Weighted clusters for the spin-1/2 Heisenberg model on a bond-depleted simple cubic lattice, J = (0.6, 1, 0.5, 1)

Spins 1/2 sit on an infinite simple cubic lattice with 1/6 of its bonds removed. Its 3D cell has four sites (A1, A2, B, C), and A1(1,0,0) is A1 shifted by (1,0,0) cells. Each cell's ten bonds form four symmetry classes:
class 1, J₁ = 0.6: A1–A1(1,0,0), A1–A1(0,1,0), A2–A2(1,0,0), A2–A2(0,1,0) (making sheets)
class 2, J₂ = 1: B–B(1,0,0), B–B(0,1,0) (making sheets)
class 3, J₃ = 0.5: A1–B, A2–B(0,0,−1) (making three-site paths)
class 4, J₄ = 1: A1–C, A2–C (making three-site paths)
H = Σ J Sᵢ·Sⱼ counts each bond once, with ħ = 1. Bound the ground-state energy per site, e.

Bounds are rounded outwards (lower ones down, upper ones up). Gaps and percentages come from the printed numbers.

Let c₁, c₂, c₃, c₄ be the means of ⟨S·S⟩ over each class. Then e = 0.6 c₁ + 0.5 c₂ + 0.25 c₃ + 0.5 c₄. Adding angular momenta shows 2c₄ ≥ −1 on a two-arm star (C, A1, A2), 4c₁ + c₄ ≥ −7/4 on a five-arm star (A1, C, A1(1,0,0), A1(−1,0,0), A1(0,1,0), A1(0,−1,0)) and 4c₂ + 2c₃ ≥ −2 on a six-arm star (B, A1, A2(0,0,1), B(1,0,0), B(−1,0,0), B(0,1,0), B(0,−1,0)). Multiplying by 0.175, 0.15 and 0.125 and summing gives e ≥ −0.6875.

Any state bounds e from above. These repeat a unit along the given cell vectors, perhaps with commuting or disjoint gates on top, so that interval arithmetic can evaluate them on the infinite lattice.
optimized unit | repeated by | e ≤
eight unentangled spins | (1,1,0) (1,−1,0) (0,0,1) | −0.4625 + 10⁻⁶
eight spins with 20 commuting gates exp(−iθSᶻSᶻ), one a bond, in local axes | (1,1,0) (1,−1,0) (0,0,1) | −0.5750
one 16-site cluster | (2,0,0) (1,1,−1) (0,2,0) | −0.5545
one 16-site cluster joined by three 4-site gates | (2,0,0) (1,1,−1) (0,2,0) | −0.5813

For Anderson's cluster bound, spread one cell's total couplings, 2.4 for c₁, 2 for c₂, 1 for c₃ and 2 for c₄, over the matching terms in a cluster, to make an operator W. Averaged over its symmetry copies, ⟨W⟩ = 4e in the ground state, so e ≥ λ/4 for its lowest eigenvalue λ. The weights can be tuned, and other terms added with weights that cancel over equivalent places, since neither changes that average. These are six of 42 clusters tried with tuned weights, each the best trade-off of bound and simplicity in its size range, except V, picked as a weaker contrast:
I, a class-3 bond with five of its ten neighbours: A1, B, A1(−1,0,0), B(−1,0,0), A1(1,0,0), B(1,0,0), C
II, a hexagon with two of its 20 neighbours: A1, B, B(1,0,0), B(1,1,0), A1(1,1,0), A1(0,1,0), B(0,1,0), C(0,1,0)
III, A1 with its six neighbours and four further sites: A1, B, C, A1(1,0,0), A1(−1,0,0), A1(0,1,0), A1(0,−1,0), B(1,0,0), B(−1,0,0), B(0,1,0), B(0,−1,0)
IV, A1 with its six neighbours and six further sites: A1, B, C, A2, A2(0,0,1), A1(1,0,0), A1(−1,0,0), A1(0,1,0), A1(0,−1,0), B(1,0,0), B(−1,0,0), B(0,1,0), B(0,−1,0)
V, a class-3 bond with nine of its ten neighbours and two further sites: A1, B, A2(0,0,1), C(0,0,1), A1(0,0,1), A1(1,0,0), A1(−1,0,0), A1(0,1,0), A1(0,−1,0), B(1,0,0), B(−1,0,0), B(0,1,0), B(0,−1,0)
VI, A1 with its six neighbours and seven further sites: A1, B, C, A2, A2(0,0,1), B(0,0,−1), A1(1,0,0), A1(−1,0,0), A1(0,1,0), A1(0,−1,0), B(1,0,0), B(−1,0,0), B(0,1,0), B(0,−1,0)

The table has certified lower bounds on e, with the number of free weights in brackets. The gap is from a row's best bound to the best trial state's energy, relative to that energy's magnitude, 0.5813.
cluster | sites | bonds by class | equal weights | tuned weights | added pair terms | added four-site terms | gap | seconds
I | 7 | 2+2+3+1 | −0.7910 | −0.7507 (1) | −0.7496 (2) | none free | 29% | <0.1
II | 8 | 2+4+3+1 | −0.7549 | −0.7456 (2) | −0.7439 (6) | −0.7438 (27) | 28% | 0.2
III | 11 | 4+4+5+1 | −0.7225 | −0.6722 (1) | −0.6700 (2) | none free | 15% | 0.2
IV | 13 | 4+4+6+2 | −0.7082 | −0.6469 (3) | −0.6426 (5) | −0.6426 (12) | 11% | 1
V | 13 | 4+4+6+2 | −0.7398 | −0.7048 (3) | −0.7015 (5) | −0.7014 (12) | 21% | 1
VI | 14 | 4+4+7+2 | −0.6993 | −0.6464 (4) | −0.6419 (9) | not run | 10% | 2
On VI, tuned weights close 45% of the gap from −0.6993 and added pair terms 3.8%. The 11 sites of III beat the 13 of V by 0.0314.

Number the sites of IV from 1 to 13. Each row's terms share its weight evenly.
for | terms | equal weight | mean in a ground state of that W | tuned weight
c₁ | 1–6, 1–7, 1–8, 1–9 | 2.4 | −0.343 | 2.4
c₂ | 2–10, 2–11, 2–12, 2–13 | 2 | −0.362 | 2
c₃ | 1–2 | 1/6 | −0.181 | 0.9
c₃ | 2–5 | 1/6 | −0.179 | 0.3
c₃ | 6–10, 7–11, 8–12, 9–13 | 2/3 | −0.457 | −0.2
c₄ | 1–3 | 1 | −0.247 | 1.5
c₄ | 3–4 | 1 | −0.675 | 0.5
Equal weights let c₄ be −0.675 on 3–4 but −0.247 on the equivalent 1–3. Tuning gives these two terms the weights 0.50 and 1.5, and both means become −0.457 in a mixture of the tuned W's lowest states. For total Sᶻ = 1/2, 3/2, 5/2, 7/2, 9/2, W's lowest levels are −2.5882, −2.5729, −2.5442, −2.4948, −2.2429, and no other sector goes below the least of them. With these rounded weights, interval Cholesky factorization proves W ≥ −2.5883, so e ≥ −0.6471. The table's −0.6469 comes from a separate certificate, with the weights tuned to seven decimals.

That optimum still tells apart operators that the lattice makes equivalent. Added terms equalize the set below.
added terms | mean beforehand | weight
S·S on 1–10, 1–11, 1–12, 1–13 | 0.212 | −0.91
S·S on 2–6, 2–7, 2–8, 2–9 | 0.238 | 0.69
S·S on 5–10, 5–11, 5–12, 5–13 | 0.245 | 0.22
The seven earlier weights are now 2.4, 2, 0.87, 0.35, −0.22, 1.55, 0.45. With this rounding, W ≥ −2.5703, so e ≥ −0.6426, a gain of 0.0045.

The best lower bound is the table's entry for VI with added pair terms, whose certificate isn't printed. So −0.6419 ≤ e ≤ −0.5813, which is 0.1188 to 0.1794 below the unentangled state's −0.4625. Quantum Monte Carlo on 1600 sites at temperature 1/40 gives an uncertified −0.5883 ± 0.0001, 88% of the way from the lower bound to the upper.
uncertified mean | optimum of cluster VI | best trial state | difference × coefficient in e
c₁ | −0.2991 | −0.2599 | 0.0235
c₂ | −0.3539 | −0.3218 | 0.0161
c₃ | −0.2531 | −0.2113 | 0.0105
c₄ | −0.4442 | −0.4233 | 0.0105
The last column adds up to 0.0606, which is cluster VI's gap.

Retuning cluster IV, without added terms, at other values of J₁ gives these bounds, beside its uncertified means:
J₁ | e ≥ | c₁ | c₂ | c₃ | c₄
0 | −0.4880 | −0.19 | −0.34 | −0.28 | −0.49
0.2 | −0.5363 | −0.26 | −0.35 | −0.28 | −0.49
0.4 | −0.5898 | −0.28 | −0.35 | −0.27 | −0.47
0.8 | −0.7067 | −0.30 | −0.35 | −0.26 | −0.44
1 | −0.7687 | −0.32 | −0.36 | −0.26 | −0.42
1.4 | −0.8980 | −0.33 | −0.36 | −0.25 | −0.39
Used as a trial state at another J₁, the original ground state has energy e + (c₁)(J₁ − 0.6), which can't be below that row's bound. Since e ≤ −0.5813, J₁ = 1.4 gives c₁ ≥ (−0.8980 + 0.5813)/0.8 ≥ −0.396 and J₁ = 0 gives c₁ ≤ (−0.4880 + 0.5813)/(−0.6) ≤ −0.155.